Electron capture from hydrogen (n = 3) into F⁸⁺ (n = 18)

An electron in ℝ³ has H = −½Δ − 9/r_A − 1/r_B in atomic units, with A and B fixed R apart. In ξ = (r_A+r_B)/R and η = (r_B−r_A)/R, the level 18vπ of FH⁹⁺ has axial angular momentum m = 1, one node in ξ and 15 nodes in η, and 19wπ has one more in η (the names are those of the united atom). How close do their energies E come for 80 ≤ R ≤ 120?

Bounds are rounded outwards (lower ones down, upper ones up). Percentages and the tables' bounds on the gap come from the printed numbers.

A's n = 18 parabolic state with n₁ = 1, n₂ = 15 has E ≈ −1/8 − 1/R − 42/R² − 1706/R³, and B's n = 3 state with n₂ = 0 has E ≈ −1/18 − 9/R + 81/(2R²) + 81/R³. To order 1/R these uncertified curves meet at 8/(5/72) = 115, and with all their terms at 101. Their combinations have 15 + 0 = 15 or 16 nodes in η.

With E = −2p²/R², 2r_Ar_B(H−E) is the sum of X = −∂(ξ²−1)∂ + 1/(ξ²−1) + p²(ξ²−1) − 10Rξ on ξ > 1 and Y = −∂(1−η²)∂ + 1/(1−η²) + p²(1−η²) − 8Rη on |η| < 1. Both levels use X's second eigenvalue α, with Y's 16th or 17th β. Those never coincide, so 18vπ and 19wπ can't cross. As α + β grows with p and vanishes at a level, the level is above a trial energy exactly when α + β > 0 there. On Laguerre and Legendre series, X and Y are diagonal plus a sum of squares. Dropping the squares beyond a cut gives exact floors under α and β, and zeroing the coefficients beyond it gives ceilings.
At R = 99.715 and p = 26.59, 18vπ has α ≤ −863.55 and β ≤ 863.49, so α + β ≤ −0.06, and 19wπ has α ≥ −863.56 and β ≥ 863.58, so α + β ≥ 0.02. In Y, 707.0(1−η²) − 797.7η crests at η = −0.56 with the value 932.0, 68.5 above 18vπ's β ≈ 863.5, so the electron has to tunnel from B to A.

At 99.715, cuts at N Laguerre and L Legendre terms give:
N | L | 18vπ | 19wπ | apart by at least | time
5 | 38 | [−0.162, −0.142] | [−0.158, −0.138] | overlap | 30 ms
5 | 41 | [−0.1443, −0.1422] | [−0.1427, −0.1416] | overlap | 30 ms
5 | 45 | [−0.14269, −0.14222] | [−0.14243, −0.14219] | overlap | 30 ms
6 | 45 | [−0.142268, −0.142233] | [−0.142223, −0.142198] | 0.00001 | 30 ms
6 | 49 | [−0.1422449, −0.1422379] | [−0.1422109, −0.1422042] | 0.000027 | 30 ms
7 | 49 | [−0.1422386, −0.1422383] | [−0.1422049, −0.1422045] | 0.0000334 | 30 ms

From 80 to 120 the two trade places. The last column has each one's probability (uncertified) of being on B's side of the crest in Y's potential.
R | 18vπ | 19wπ | gap ≤ | on B
80 | [−0.163, −0.162] | [−0.153, −0.152] | 0.011 | 0.67, 0.11
99.6 | [−0.142323, −0.142322] | [−0.142253, −0.142252] | 7.1×10⁻⁵ | 0.94, 0.06
99.67 | [−0.142269, −0.142268] | [−0.142227, −0.142226] | 4.3×10⁻⁵ | 0.79, 0.21
99.715 | [−0.14223834, −0.14223833] | [−0.14220462, −0.14220461] | 3.38×10⁻⁵ | 0.49, 0.51
99.75 | [−0.142221, −0.142220] | [−0.142183, −0.142182] | 3.9×10⁻⁵ | 0.25, 0.75
99.85 | [−0.142185, −0.142184] | [−0.142105, −0.142104] | 8.1×10⁻⁵ | 0.04, 0.96
120 | [−0.1378, −0.1377] | [−0.1280, −0.1279] | 0.0099 | <0.01, >0.99

A table says nothing between its rows, but the product RE falls as R grows, by the virial theorem. So on a stretch [x, y] the gap is at least (y × 19wπ's floor at y − x × 18vπ's ceiling at x)/y. For instance,
on [112.1, 120], (112.1×0.1391 − 120×0.128)/120 ≥ 0.00194;
on [107.4, 112.1], (107.4×0.1401 − 112.1×0.133)/112.1 ≥ 0.00122;
on [104.5, 107.4], (104.5×0.1408 − 107.4×0.1363)/107.4 ≥ 0.000698;
on [99.716, 99.728], (99.716×0.142237 − 99.728×0.142197)/99.728 ≥ 2.28×10⁻⁵;
on [99.704, 99.716], (99.704×0.142244 − 99.716×0.142205)/99.716 ≥ 2.18×10⁻⁵;
on [99.69, 99.704], (99.69×0.142253 − 99.704×0.142211)/99.704 ≥ 2.20×10⁻⁵;
on [83.8, 90.3], (83.8×0.1581 − 90.3×0.1458)/90.3 ≥ 0.000919;
on [80, 83.8], (80×0.1627 − 83.8×0.1493)/83.8 ≥ 0.00602.
33 stretches prove a gap of at least 2.00×10⁻⁵, 52 stretches (2.4 s) prove 3.10×10⁻⁵, and 93 stretches (4.3 s) prove 3.32×10⁻⁵. So the least gap is in [3.32×10⁻⁵, 3.38×10⁻⁵], which fixes it to 1.8%; its top end is 0.061% of hydrogen's n = 3 binding energy.

The slopes of the two series differ by 8/R² − 165/R³ − 5361/R⁴ = 0.000584 at R = 99.7. With that, Landau–Zener theory (no bound) gives even odds of capture in one passage at the radial speed π(3.38×10⁻⁵)²/(2 ln 2 × 0.000584) = 4.4×10⁻⁶.